Quantum free energy of two quartic wells joined by a spring at T = 1/2

With ħ and Boltzmann's constant 1, H = (p_x² + p_y²)/2 + V on the whole plane, and V = (x − y)² + (1/4)x⁴ + 4y⁴. Bound F = −T ln Z, where Z = tr e^(−H/T).

Bounds are rounded outwards (lower ones down, upper ones up), and the gaps between them come from the printed numbers, unless stated otherwise.

Expanded, V = (1/4)x⁴ + 4y⁴ + x² − 2xy + y².

Take a Gaussian state centred at 0 with covariances [8/25, 1/25; 1/25, 4/25] in position and [25/27, −5/27; −5/27, 44/27] in momentum. By Wick, ⟨x⁴⟩ = 192/625, ⟨y⁴⟩ = 48/625, ⟨x²⟩ = 8/25, ⟨xy⟩ = 1/25 and ⟨y²⟩ = 4/25, so ⟨H⟩ = 23/18 + 48/625 + 192/625 + 8/25 − 2/25 + 4/25 = 4639/2250. The covariances' product has eigenvalues (n + ½)² = (183 − 2√41)/675, (183 + 2√41)/675, and those Bose occupations give the entropy S = Σ[(n + 1)ln(n + 1) − n ln n] ≈ 0.1802. Any state has ⟨H⟩ − TS ≥ F (Gibbs–Bogoliubov), so F ≤ 1.9717.

Oscillator states |n,m⟩ of frequencies 5/3 and 3 have ⟨H⟩ = (27/200)n² + (2/3)m² + (941/600)n + (5/2)m + 2441/1200, whose lowest values are 2.034, 3.738, 5.201, 5.711, 6.904, 7.954. By Peierls's inequality their Boltzmann factors sum to at most Z, so all those with n, m ≤ 17 together give F ≤ 2.0167.

From below, V = (5/4)x² − 2xy + 3y² − 5/16 + P with P = (1/4)(x² − 1/2)² + 4(y² − 1/4)² ≥ 0. Dropping P lowers every level, and leaves a harmonic well with floor −5/16, Hessian [5/2, −2; −2, 6] and ω² = (17 − √113)/4, (17 + √113)/4. The floor plus Σ T ln(2 sinh(ω/2T)), about −0.31250 + 0.58919 + 1.31150, gives F ≥ 1.5881.

Golden–Thompson, tr e^(A+B) ≤ tr e^A e^B, puts F above its classical value: Z ≤ (T/2π) ∫e^(−V/T). The first factor is 0.07958, and interval arithmetic puts the integral at most 1.19813, so F ≥ 1.1751.

Jensen's inequality for paths about their centroid (Feynman–Hibbs) smears V with variance 1/(12T) = 1/6 into (1/4)x⁴ + 4y⁴ + (5/4)x² − 2xy + 5y² + 11/16. The same formula then bounds Z from below, with an integral of at least 0.15326, so F ≤ 2.2034.

Another split, picked for its gap in a larger basis, is V = (19/8)x² − 2xy + 7y² − 265/64 + P with P = (1/4)(x² − 11/4)² + 4(y² − 3/4)². Now keep P, and let Π project on the harmonic well's states of few quanta. The levels of ΠHΠ bound F from above. Replacing P by the smaller PΠ(ΠPΠ)⁻¹ΠP (Bazley–Fox) bounds it from below, and changes only finitely many harmonic levels, so the rest sum exactly. Gaps are relative to the estimated mean energy above V's minimum, Δ ≈ 2.05.
quanta | states | F ≥ | F ≤ | gap/Δ | time
1 | 3 | 1.811 | 2.040 | 11% | <0.01 s
2 | 6 | 1.937 | 1.964 | 1.3% | <0.01 s
4 | 15 | 1.9470 | 1.9489 | 0.093% | <0.01 s
6 | 28 | 1.94748 | 1.94776 | 0.014% | 0.01 s
8 | 45 | 1.947538 | 1.947575 | 0.0018% | 0.01 s
12 | 91 | 1.9475476 | 1.9475485 | 4.4×10⁻⁵% | 0.03 s
With 15 states the first levels lie in [1.9725, 1.9731], [3.48, 3.51], [5.08, 5.14], [5.22, 5.26], [6.76, 6.82], [7.08, 7.26]. With the first split, 45 states would leave an unrounded gap of 0.045% of Δ.

These are the bounds on F over a range of temperatures, with each simple method's parameters chosen anew.
T | harmonic: F ≥ | classical: F ≥ | 91 states | Gaussian: F ≤ | Peierls: F ≤ | Hibbs: F ≤
1 | 1.224 | 1.182 | [1.695, 1.696] | 1.737 | 1.800 | 1.750
1/2 | 1.588 | 1.175 | [1.947, 1.948] | 1.972 | 2.017 | 2.204
1/4 | 1.635 | 0.882 | [1.972, 1.973] | 1.994 | 2.034 | 3.274
1/8 | 1.638 | 0.590 | [1.972, 1.973] | 1.994 | 2.033 | 7.826